Lowest level of a nonomino with attractive walls

A · B ·
C D E ·
F G H I

In the union of these 9 unit squares, a particle has the energy ∫|∇ψ|² + ∮αψ², so that ∂ψ/∂n + αψ = 0 on the boundary. Here α = −1 on every wall. Bound the lowest eigenvalue λ, in the continuum. Which shared edges matter most to the lower bound?

Bounds are rounded outwards (lower ones down, upper ones up). Gaps and losses come from the printed bounds.

A constant ψ gives λ ≤ (−1×16)/9 = −16/9. Along a straight run of squares, the energy per unit probability is at least the lowest level of an interval with the same length and end coefficients.

direction | runs | length | α at the ends | level ≥
along x | A, B | 1 | −1, −1 | −2.383
along x | CDE | 3 | −1, −1 | −1.170
along x | FGHI | 4 | −1, −1 | −1.067
along y | ACF, BEH | 3 | −1, −1 | −1.170
along y | DG | 2 | −1, −1 | −1.440
along y | I | 1 | −1, −1 | −2.383

No square's two runs are cheaper than A's, so slicing gives λ ≥ −3.553.

From above, try a piecewise bilinear ψ with these corner values:

11 11 18 18  ·
 4  3  4  7  ·
 2  1  1  5 19
 2  1  2  7 19

Summed over A to I, ∫|∇ψ|² = (340 + 960 + 30 + 40 + 112 + 6 + 4 + 136 + 1024)/6 = 442 and ∫ψ² = (2062 + 5448 + 240 + 202 + 706 + 84 + 58 + 574 + 6136)/36 = 2585/6. The integral of ψ² is 4964/3 where α = −1. So λ ≤ −7276/2585 ≤ −2.814.

Hersch's method gives each shared edge its own number p, and adds p∫ψ² over that edge to the energy on one side and −p∫ψ² on the other, which changes nothing in total. Each square then separates into intervals with these Robin coefficients at their ends (α at walls), and λ is at least the lowest square's level. The table gives each interval's two coefficients and its ground state, with rounded constants and coordinates measured within the square, and adds up the exact levels, each rounded down.

square | x ends: ground state | y ends: ground state | level ≥
A | (−1, −1): cosh(1.54x − 0.77) | (1.36, −1): sinh(0.948y + 0.86) | −2.383 − 0.899 = −3.282
B | (−1, −1): cosh(1.54x − 0.77) | (1.36, −1): sinh(0.948y + 0.86) | −2.383 − 0.899 = −3.282
C | (−1, 0.42): cosh(1.10(1−x) + 0.40) | (0.52, −1.36): cosh(1.43y + 0.38) | −1.219 − 2.058 = −3.277
D | (−0.42, −1.13): cosh(1.41x − 0.31) | (0.29, −1): cosh(1.13y + 0.26) | −1.988 − 1.280 = −3.268
E | (1.13, −1): sinh(0.980x + 1.3) | (−0.12, −1.36): cosh(1.52y − 0.079) | −0.961 − 2.314 = −3.275
F | (−1, −0.01): cosh(1.20(1−x) − 0.0083) | (−1, −0.52): cosh(1.35(1−y) − 0.41) | −1.446 − 1.832 = −3.278
G | (0.01, −1.1): cosh(1.28x + 0.0078) | (−1, −0.29): cosh(1.28(1−y) − 0.23) | −1.641 − 1.638 = −3.279
H | (1.1, −1.36): cosh(1.38x + 1.1) | (−1, 0.12): cosh(1.17(1−y) + 0.10) | −1.904 − 1.370 = −3.274
I | (1.36, −1): sinh(0.948x + 0.86) | (−1, −1): cosh(1.54y − 0.77) | −0.899 − 2.383 = −3.282

Hence λ ≥ −3.282, set by A, B and I. Subdividing tightens this. Each row below uses the optimal p on its grid for the lower bound, and Rayleigh–Ritz with piecewise biquadratic functions for the upper one. Graded parts grow as 1:3:5:… from both ends.

parts per side | numbers p | functions | lower | upper | gap/(−upper) | time
1 | 10 | 53 | −3.280 | −3.243 | 1.1% | 9 ms
2 equal | 56 | 177 | −3.264 | −3.249 | 0.46% | 20 ms
4 graded | 256 | 641 | −3.2559 | −3.2519 | 0.12% | 40 ms
8 graded | 1088 | 2433 | −3.2534 | −3.2523 | 0.034% | 0.2 s
16 graded | 4480 | 9473 | −3.25272 | −3.25245 | 0.0083% | 0.5 s

The undivided squares give −3.280 with optimal p. Here one edge at a time is held at p = 0, a plain Neumann cut, and the others are re-optimized.

edge | size of its best p | λ ≥ | loss
A–C or B–E or H–I | 1.36 | −3.822 | 0.542
D–E | 1.14 | −3.304 | 0.024
G–H | 1.10 | −3.296 | 0.016
C–D | 0.42 | −3.289 | 0.009
C–F | 0.52 | −3.283 | 0.003
E–H | 0.12 | −3.282 | 0.002
D–G | 0.30 | −3.280 | <0.001
F–G | 0.01 | −3.280 | <0.001